Concavity in a coupling for the transverse-field Ising model on a graph of five sites and seven bonds

The bonds ⟨ij⟩ are 1–2, 1–3, 1–4, 2–3, 2–4, 3–4, 4–5. With Pauli matrices, H = Σ J ZᵢZⱼ − Σ h Xᵢ. Bound the lowest eigenvalue E(h) over the whole range given, and at its midpoint the ground-state mean O of dH/dh, which is −Σ Xᵢ.
  (a) J = −3; 3 ≤ h ≤ 5
  (b) J = 1 on 4–5 and −3 elsewhere; 2 ≤ h ≤ 4
  (c) J = 2; 2 ≤ h ≤ 4

Bounds are rounded outwards (lower ones down, upper ones up). Percentages come from the rounded numbers as printed.

(a) No off-diagonal element is positive, so by Perron–Frobenius some ground state is nonnegative and has every symmetry. Up to the site permutations (1 2 3) and (1 2), and flipping all spins, the amplitudes (with their weights) are ψ₁ on ↑↑↑↑↑ (2), ψ₂ on ↓↑↑↑↑ (6), ψ₃ on ↑↑↑↓↑ (2), ψ₄ on ↑↑↑↑↓ (2), ψ₅ on ↓↓↑↑↑ (6), ψ₆ on ↓↑↑↓↑ (6), ψ₇ on ↓↑↑↑↓ (6), ψ₈ on ↑↑↑↓↓ (2). The weight w counts the configurations that share an amplitude. H is symmetric for the squared norm Σ wψ², and ⟨H⟩ = Σ wψ(Hψ)/Σ wψ². On the amplitudes, H acts as
  (Hψ)₁ = −21ψ₁ − 3hψ₂ − hψ₃ − hψ₄
  (Hψ)₂ = −hψ₁ − 3ψ₂ − 2hψ₅ − hψ₆ − hψ₇
  (Hψ)₃ = −hψ₁ + 3ψ₃ − 3hψ₆ − hψ₈
  (Hψ)₄ = −hψ₁ − 15ψ₄ − 3hψ₇ − hψ₈
  (Hψ)₅ = −2hψ₂ + 3ψ₅ − hψ₆ − hψ₇ − hψ₈
  (Hψ)₆ = −hψ₂ − hψ₃ − hψ₅ + 9ψ₆ − 2hψ₇
  (Hψ)₇ = −hψ₂ − hψ₄ − hψ₅ − 2hψ₆ + 3ψ₇
  (Hψ)₈ = −hψ₃ − hψ₄ − 3hψ₅ − 3ψ₈

For any positive ψ, the lowest level is a weighted average of the entry-by-entry ratios Hψ/ψ, as the overlap of ψ with that nonnegative ground state shows. So the least ratio is a lower bound (Barta). Barta's bound at the two ends:
  at h = 3, ψ = (55, 10, 8, 25, 4, 3, 5, 7) gives Hψ = (−1344, −243, −189, −606, −93, −69, −120, −156) and E ≥ −1344/55 ≥ −24.44
  at h = 5, ψ = (49, 16, 13, 31, 10, 8, 11, 14) gives Hψ = (−1489, −488, −396, −945, −295, −233, −332, −412) and E ≥ −61/2 = −30.5
A minimum of linear functions is concave, so in between E lies above the chord through these bounds: E ≥ −15.35 − 3.03h.

The trial state (15, 4, 3, 8, 2, 1, 2, 3) gives
  E ≤ [−9450 − 288 + 54 − 1920 + 72 + 54 + 72 − 54 + (−690 − 528 − 126 − 384 − 168 − 78 − 192 − 102)h]/(450 + 96 + 18 + 128 + 24 + 6 + 24 + 18) = (−11460 − 2268h)/764,
so −27.470 ≤ E(4) ≤ −26.87. The midpoint's ground state is a trial state at both ends, so E(midpoint ± s) ≤ E(midpoint) ± sO. Thus (−30.5 + 26.87) ≤ O ≤ (−26.87 + 24.44), or −3.630 ≤ O ≤ −2.430. Numerically (uncertified) E(4) ≈ −26.961 and O ≈ −2.996, so the range is 40% of |O|.

(b) Now
  (Hψ)₁ = −17ψ₁ − 3hψ₂ − hψ₃ − hψ₄
  (Hψ)₂ = −hψ₁ + ψ₂ − 2hψ₅ − hψ₆ − hψ₇
  (Hψ)₃ = −hψ₁ − ψ₃ − 3hψ₆ − hψ₈
  (Hψ)₄ = −hψ₁ − 19ψ₄ − 3hψ₇ − hψ₈
  (Hψ)₅ = −2hψ₂ + 7ψ₅ − hψ₆ − hψ₇ − hψ₈
  (Hψ)₆ = −hψ₂ − hψ₃ − hψ₅ + 5ψ₆ − 2hψ₇
  (Hψ)₇ = −hψ₂ − hψ₄ − hψ₅ − 2hψ₆ − ψ₇
  (Hψ)₈ = −hψ₃ − hψ₄ − 3hψ₅ + ψ₈

Barta's bound at the two ends:
  at h = 2, ψ = (32, 4, 5, 50, 2, 2, 6, 6) gives Hψ = (−678, −84, −93, −1062, −30, −36, −126, −116) and E ≥ −21.24
  at h = 4, ψ = (37, 10, 11, 46, 6, 7, 12, 11) gives Hψ = (−977, −262, −287, −1210, −158, −169, −316, −289) and E ≥ −977/37 ≥ −26.41
The chord gives E ≥ −16.07 − 2.585h.

The trial state (11, 2, 2, 15, 1, 1, 3, 3) gives
  E ≤ [−4114 + 24 − 8 − 8550 + 42 + 30 − 54 + 18 + (−506 − 204 − 68 − 690 − 66 − 66 − 360 − 120)h]/(242 + 24 + 8 + 450 + 6 + 6 + 54 + 18) = (−12612 − 2080h)/808,
so −23.825 ≤ E(3) ≤ −23.33. The ends then give (−26.41 + 23.33) ≤ O ≤ (−23.33 + 21.24), or −3.080 ≤ O ≤ −2.090. Numerically E(3) ≈ −23.373 and O ≈ −2.552, so the range is 39% of |O|.

(c) Now
  (Hψ)₁ = 14ψ₁ − 3hψ₂ − hψ₃ − hψ₄
  (Hψ)₂ = −hψ₁ + 2ψ₂ − 2hψ₅ − hψ₆ − hψ₇
  (Hψ)₃ = −hψ₁ − 2ψ₃ − 3hψ₆ − hψ₈
  (Hψ)₄ = −hψ₁ + 10ψ₄ − 3hψ₇ − hψ₈
  (Hψ)₅ = −2hψ₂ − 2ψ₅ − hψ₆ − hψ₇ − hψ₈
  (Hψ)₆ = −hψ₂ − hψ₃ − hψ₅ − 6ψ₆ − 2hψ₇
  (Hψ)₇ = −hψ₂ − hψ₄ − hψ₅ − 2hψ₆ − 2ψ₇
  (Hψ)₈ = −hψ₃ − hψ₄ − 3hψ₅ + 2ψ₈

Barta's bound at the two ends:
  at h = 2, ψ = (10, 23, 39, 13, 31, 54, 35, 21) gives Hψ = (−102, −276, −464, −142, −374, −650, −420, −248) and E ≥ −374/31 ≥ −12.07
  at h = 4, ψ = (20, 35, 46, 24, 42, 55, 44, 34) gives Hψ = (−420, −742, −968, −504, −896, −1174, −932, −716) and E ≥ −1174/55 ≥ −21.35
The chord gives E ≥ −2.79 − 4.64h.

The trial state (4, 8, 12, 5, 10, 15, 11, 8) gives
  E ≤ [448 + 768 − 576 + 500 − 1200 − 8100 − 1452 + 256 + (−328 − 2400 − 1368 − 450 − 3000 − 4680 − 3498 − 752)h]/(32 + 384 + 288 + 50 + 600 + 1350 + 726 + 128) = (−9356 − 16476h)/3558,
so −16.710 ≤ E(3) ≤ −16.52. The ends then give (−21.35 + 16.52) ≤ O ≤ (−16.52 + 12.07), or −4.830 ≤ O ≤ −4.450. Numerically E(3) ≈ −16.527 and O ≈ −4.648, so the range is 8.2% of |O|.